Landau levels with both Rashba and Dresselhaus coupling

An electron in the continuum plane has H = ½π² + (σ_xπ_y − σ_yπ_x) + ½(σ_xπ_x − σ_yπ_y) − 0.2σ_z, with π = p + (−y, x) for a field B = 2, Pauli matrices σ and ħ = m = e = 1. With n the Landau index, the parity (−1)ⁿσ_z is conserved. Enclose E, the second Landau level of parity +1.

Bounds, including intermediate ones, are rounded outwards (lower ones down, upper ones up). Relative gaps and percentages come from the printed numbers.

The state (n, σ_z) has energy 2(n + ½) − 0.2σ_z. The Rashba term joins (n, ↑) to (n + 1, ↓), with the squared element 2·2·1²(n + 1) = 4(n + 1). The Dresselhaus term joins (n, ↓) to (n + 1, ↑), with (n + 1). The sector is a chain with energies aᵢ and bonds bᵢ from i to i + 1:
i | n, spin | aᵢ | bᵢ²
0 | 0, ↑ | 0.8 | 4
1 | 1, ↓ | 3.2 | 2
2 | 2, ↑ | 4.8 | 12
3 | 3, ↓ | 7.2 | 4
4 | 4, ↑ | 8.8 | 20
5 | 5, ↓ | 11.2 | 6
6 | 6, ↑ | 12.8 | 28
7 | 7, ↓ | 15.2 | 8
8 | 8, ↑ | 16.8 | 36
9 | 9, ↓ | 19.2 | 10
10 | 10, ↑ | 20.8 | 44
11 | 11, ↓ | 23.2 | 12

Cutting the chain gives upper bounds. For lower bounds, Cauchy–Schwarz trades each bond b of the tail for shifts −w and −b²/w of its two sites. If the tail then stays above ε, there are at most as many levels below ε as negative pivots dᵢ = aᵢ − ε − bᵢ²/dᵢ₊₁.

Keep 5 sites, with w alternating between 2.3 and 0.69 from b₄ on. Site 5 becomes 11.2 − 0.69 − 20/2.3 ≥ 1.814, and site 6 becomes 12.8 − 2.3 − 6/0.69 ≥ 1.804. Every two sites these rise by 0.52 and 1.1. At ε = 1.795:
  d₄ = 7.005 − 2.3 ≈ 4.705
  d₃ = 5.405 − 4/4.705 ≈ 4.55484
  d₂ = 3.005 − 12/4.55484 ≈ 0.37044
  d₁ = 1.405 − 2/0.37044 ≈ −3.994
  d₀ = −0.995 + 4/3.994 ≈ 0.0065
With one negative pivot, E ≥ 1.795. The plain cut at ε = 1.876 has
  d₄ = 6.924
  d₃ = 5.324 − 4/6.924 ≈ 4.746299
  d₂ = 2.924 − 12/4.746299 ≈ 0.395714
  d₁ = 1.324 − 2/0.395714 ≈ −3.7302
  d₀ = −1.076 + 4/3.7302 ≈ −0.0037
With two negative pivots, E ≤ 1.876.

Keep 10 sites, with w alternating between 0.6 and 2.2 from b₉ on. Site 10 becomes 20.8 − 2.2 − 10/0.6 ≥ 1.93333333, and site 11 becomes 23.2 − 0.6 − 44/2.2 ≥ 2.60000000. Every two sites these rise by 0.67 and 0.36. At ε = 1.79625143:
  d₉ = 17.40374857 − 0.6 ≈ 16.8037486
  d₈ = 15.00374857 − 36/16.8037486 ≈ 12.8613695
  d₇ = 13.40374857 − 8/12.8613695 ≈ 12.78173083
  d₆ = 11.00374857 − 28/12.78173083 ≈ 8.81312193
  d₅ = 9.40374857 − 6/8.81312193 ≈ 8.722945553
  d₄ = 7.00374857 − 20/8.722945553 ≈ 4.710945081
  d₃ = 5.40374857 − 4/4.710945081 ≈ 4.5546620425
  d₂ = 3.00374857 − 12/4.5546620425 ≈ 0.3690854736
  d₁ = 1.40374857 − 2/0.3690854736 ≈ −4.015050443
  d₀ = −0.99625143 + 4/4.015050443 ≈ 0.000000063
With one negative pivot, E ≥ 1.79625143. The plain cut at ε = 1.79625207 has
  d₉ = 17.40374793
  d₈ = 15.00374793 − 36/17.40374793 ≈ 12.9352279684
  d₇ = 13.40374793 − 8/12.9352279684 ≈ 12.7852818296
  d₆ = 11.00374793 − 28/12.7852818296 ≈ 8.8137297221
  d₅ = 9.40374793 − 6/8.8137297221 ≈ 8.72299186087
  d₄ = 7.00374793 − 20/8.72299186087 ≈ 4.71095661264
  d₃ = 5.40374793 − 4/4.71095661264 ≈ 4.55466348094
  d₂ = 3.00374793 − 12/4.55466348094 ≈ 0.36908566566
  d₁ = 1.40374793 − 2/0.36908566566 ≈ −4.015048263
  d₀ = −0.99625207 + 4/4.015048263 ≈ −0.000000036
With two negative pivots, E ≤ 1.79625207.

In exact arithmetic, with gaps relative to the cyclotron energy 2:
sites | first w | lower | upper | relative gap | seconds
2 | 1.8 | 0.9 | 4.4 | 1.8 | 0.03
3 | 2.7 | 1.7 | 3.4 | 0.85 | 0.03
4 | 0.89 | 1.78 | 2.03 | 0.13 | 0.04
5 | 2.3 | 1.795 | 1.876 | 0.041 | 0.04
6 | 0.69 | 1.7961 | 1.8045 | 0.0042 | 0.04
8 | 0.63 | 1.79625 | 1.79636 | 5.5e-5 | 0.04
10 | 0.6 | 1.79625143 | 1.79625207 | 3.2e-7 | 0.04
12 | 0.58 | 1.7962514471 | 1.7962514494 | 1.2e-9 | 0.04

The eigenstate's weights on sites 0 to 9 are about 0.1336, 0.0331, 0.4866, 0.2815, 0.0507, 0.0133, 0.0010, 1.8e-4, 8.5e-6 and 1.1e-6 (uncertified). They give ⟨σ_z⟩ ≈ 0.344. Second-order perturbation theory from site 1 gives 3.2 + 4/2.4 − 2/1.6 ≈ 3.617, which is above the best upper bound by 91% of 2.

The first three levels of each parity:
parity | level | lower | upper
+1 | 1 | −0.48013 | −0.48012
+1 | 2 | 1.79625 | 1.79626
+1 | 3 | 4.26389 | 4.26390
−1 | 1 | 0.10194 | 0.10195
−1 | 2 | 1.66913 | 1.66914
−1 | 3 | 3.38939 | 3.38940
The ground level has parity +1, and the first gap lies between 0.58206 and 0.58208, against 0.4 without spin–orbit coupling.